Weighted clusters for the transverse-field Ising ferromagnet on the bond-decorated lonsdaleite lattice, J = (−1, −1), h = 2.5

Spins 1/2 with Pauli matrices X, Y, Z sit on the infinite lonsdaleite lattice with an extra site on every bond. Its 3D cell has twelve sites (A1 to A4, B1 to B6, C1, C2), and B3(0,1,0) is B3 shifted by (0,1,0) cells. Each cell's 16 bonds form two symmetry classes:
class 1, J₁ = −1: A1–B1, A1–B2, A1–B3(0,1,0), A2–B1, A2–B2(1,0,0), A2–B3, A3–B4, A3–B5(−1,0,0), A3–B6, A4–B4, A4–B5, A4–B6(0,−1,0) (making sheets)
class 2, J₂ = −1: A1–C1, A2–C2, A3–C1, A4–C2(0,0,1) (making three-site paths)
H = Σ J ZᵢZⱼ − h Σ Xᵢ counts each bond once, with h = 2.5. Bound the ground-state energy per site, e.

Bounds are rounded outwards (lower ones down, upper ones up). Gaps and percentages come from the printed numbers.

Let z₁, z₂ be the means of ⟨ZZ⟩ over each class and x(A), x(B), x(C) those of ⟨X⟩ over each letter's sites. Then e = −z₁ − (1/3)z₂ − (5/6)x(A) − 1.25 x(B) − (5/12)x(C). A site's X term anticommutes with its half of its bonds, of norm 2 at an A site, 1 at a B site and 1 at a C site. Their squares add, so e ≥ −(1/3)√(2.5² + 2²) − (1/2)√(2.5² + 1²) − (1/6)√(2.5² + 1²) ≥ −2.8623.

Any state bounds e from above. These repeat a unit along the given cell vectors, perhaps with commuting or disjoint gates on top, so that interval arithmetic can evaluate them on the infinite lattice.
optimized unit | repeated by | e ≤
twelve unentangled spins | (1,0,0) (0,1,0) (0,0,1) | −2.5169
twelve spins with 16 commuting gates exp(−iθSᶻSᶻ), one a bond, in local axes | (1,0,0) (0,1,0) (0,0,1) | −2.6294
one 15-site and one 9-site cluster | (1,2,0) (1,1,−1) (1,0,0) | −2.5933
one 15-site and one 9-site cluster joined by five 4-site gates | (1,2,0) (1,1,−1) (1,0,0) | −2.6342

For Anderson's cluster bound, spread one cell's total couplings, −12 for z₁, −4 for z₂, −10 for x(A), −15 for x(B) and −5 for x(C), over the matching terms in a cluster, to make an operator W. Averaged over its symmetry copies, ⟨W⟩ = 12e in the ground state, so e ≥ λ/12 for its lowest eigenvalue λ. The weights can be tuned, and other terms added with weights that cancel over equivalent places, since neither changes that average. These are six of 45 clusters tried with tuned weights, each the best trade-off of bound and simplicity in its size range, except IV, picked as a weaker contrast:
I, A1 with its four neighbours: A1, C1, B1, B2, B3(0,1,0)
II, A1 with its four neighbours and two further sites: A1, B1, C1, B2, B3(0,1,0), A2, A3
III, A1 with its four neighbours and four further sites: A1, C1, A3, B1, B2, B3(0,1,0), A2, A2(−1,0,0), A2(0,1,0)
IV, C1 with its two neighbours and six further sites: C1, A1, A3, B1, B2, B4, B6, B3(0,1,0), B5(−1,0,0)
V, B1 with its two neighbours and eight further sites: B1, A1, A2, C1, C2, A3, A4(0,0,−1), B2, B3, B2(1,0,0), B3(0,1,0)
VI, A1 with its four neighbours and eight further sites: A1, B1, C1, B2, B3(0,1,0), A2, A3, A2(−1,0,0), A2(0,1,0), C2(−1,0,0), C2(0,1,0), B1(−1,0,0), B1(0,1,0)

The table has certified lower bounds on e, with the number of free weights in brackets. The gap is from a row's best bound to the best trial state's energy, relative to that energy's magnitude, 2.6342.
cluster | sites | bonds by class | equal weights | tuned weights | added pair terms | added three-site terms | gap | seconds
I | 5 | 3+1 | −2.6932 | none free | none free | none free | 2.2% | <0.1
II | 7 | 4+2 | −2.7272 | −2.6548 (6) | −2.6517 (21) | −2.6516 (69) | 0.66% | 0.5
III | 9 | 6+2 | −2.6994 | −2.6458 (4) | −2.6455 (8) | −2.6455 (12) | 0.43% | 0.6
IV | 9 | 6+2 | −2.6780 | none free | none free | none free | 1.7% | <0.1
V | 11 | 6+4 | −2.7252 | −2.6493 (4) | −2.6427 (17) | −2.6427 (63) | 0.32% | 5
VI | 13 | 8+4 | −2.7030 | −2.6446 (12) | −2.6413 (75) | not run | 0.27% | 66
On VI, tuned weights close 85% of the gap from −2.7030 and added pair terms 4.8%. The 7 sites of II beat the 9 of IV by 0.0264.

Number the sites of III from 1 to 9. Each row's terms share its weight evenly.
for | terms | equal weight | mean in a ground state of that W | tuned weight
z₁ | 1–4, 1–5, 1–6 | −6 | 0.321 | −8.9
z₁ | 4–7, 5–8, 6–9 | −6 | 0.305 | −3.1
z₂ | 1–2 | −2 | 0.321 | −3
z₂ | 2–3 | −2 | 0.305 | −1
x(A) | 1 | −2 | 0.799 | −9.5
x(A) | 3 | −2 | 0.946 | −0.1
x(A) | 7, 8, 9 | −6 | 0.946 | −0.4
x(B) | 4, 5, 6 | −15 | 0.911 | −15
x(C) | 2 | −5 | 0.911 | −5
Equal weights let x(A) be 0.799 on site 1 but 0.946 on the equivalent site 3. Tuning gives these two terms the weights −9.5 and −0.10, and both means become 0.899 in a mixture of the tuned W's lowest states. With these rounded weights, interval Cholesky factorization proves W ≥ −31.7493, so e ≥ −2.6458.

The best lower bound is the table's entry for VI with added pair terms, whose certificate isn't printed. So −2.6413 ≤ e ≤ −2.6342, which is 0.1173 to 0.1244 below the unentangled state's −2.5169. Quantum Monte Carlo on 1728 sites at temperature 1/10 gives an uncertified −2.6381 ± 0.0007.
uncertified mean | optimum of cluster VI | best trial state | difference × coefficient in e
z₁ | 0.2310 | 0.2024 | 0.0286
z₂ | 0.2347 | 0.2024 | 0.0108
x(A) | 0.9039 | 0.9215 | −0.0147
x(B) | 0.9472 | 0.9579 | −0.0134
x(C) | 0.9475 | 0.9576 | −0.0042
The last column adds up to 0.0071, which is cluster VI's gap.

Retuning cluster III, without added terms, at other values of h gives these bounds, beside some of its uncertified means:
h | e ≥ | x(A) | x(B) | x(C)
1 | −1.5407 | 0.30 | 0.48 | 0.48
1.5 | −1.8091 | 0.57 | 0.71 | 0.71
2 | −2.1965 | 0.81 | 0.88 | 0.88
3 | −3.1174 | 0.94 | 0.96 | 0.96
3.5 | −3.5989 | 0.96 | 0.98 | 0.98
4.5 | −4.5756 | 0.97 | 0.99 | 0.99
Used as a trial state at another h, the original ground state has energy e + (−(1/3)x(A) − 0.5 x(B) − (1/6)x(C))(h − 2.5), which can't be below that row's bound. Since e ≤ −2.6342, h = 3.5 gives (1/3)x(A) + 0.5 x(B) + (1/6)x(C) ≤ (−3.5989 + 2.6342)/(−1) ≤ 0.965 and h = 2 gives (1/3)x(A) + 0.5 x(B) + (1/6)x(C) ≥ (−2.1965 + 2.6342)/0.5 ≥ 0.875.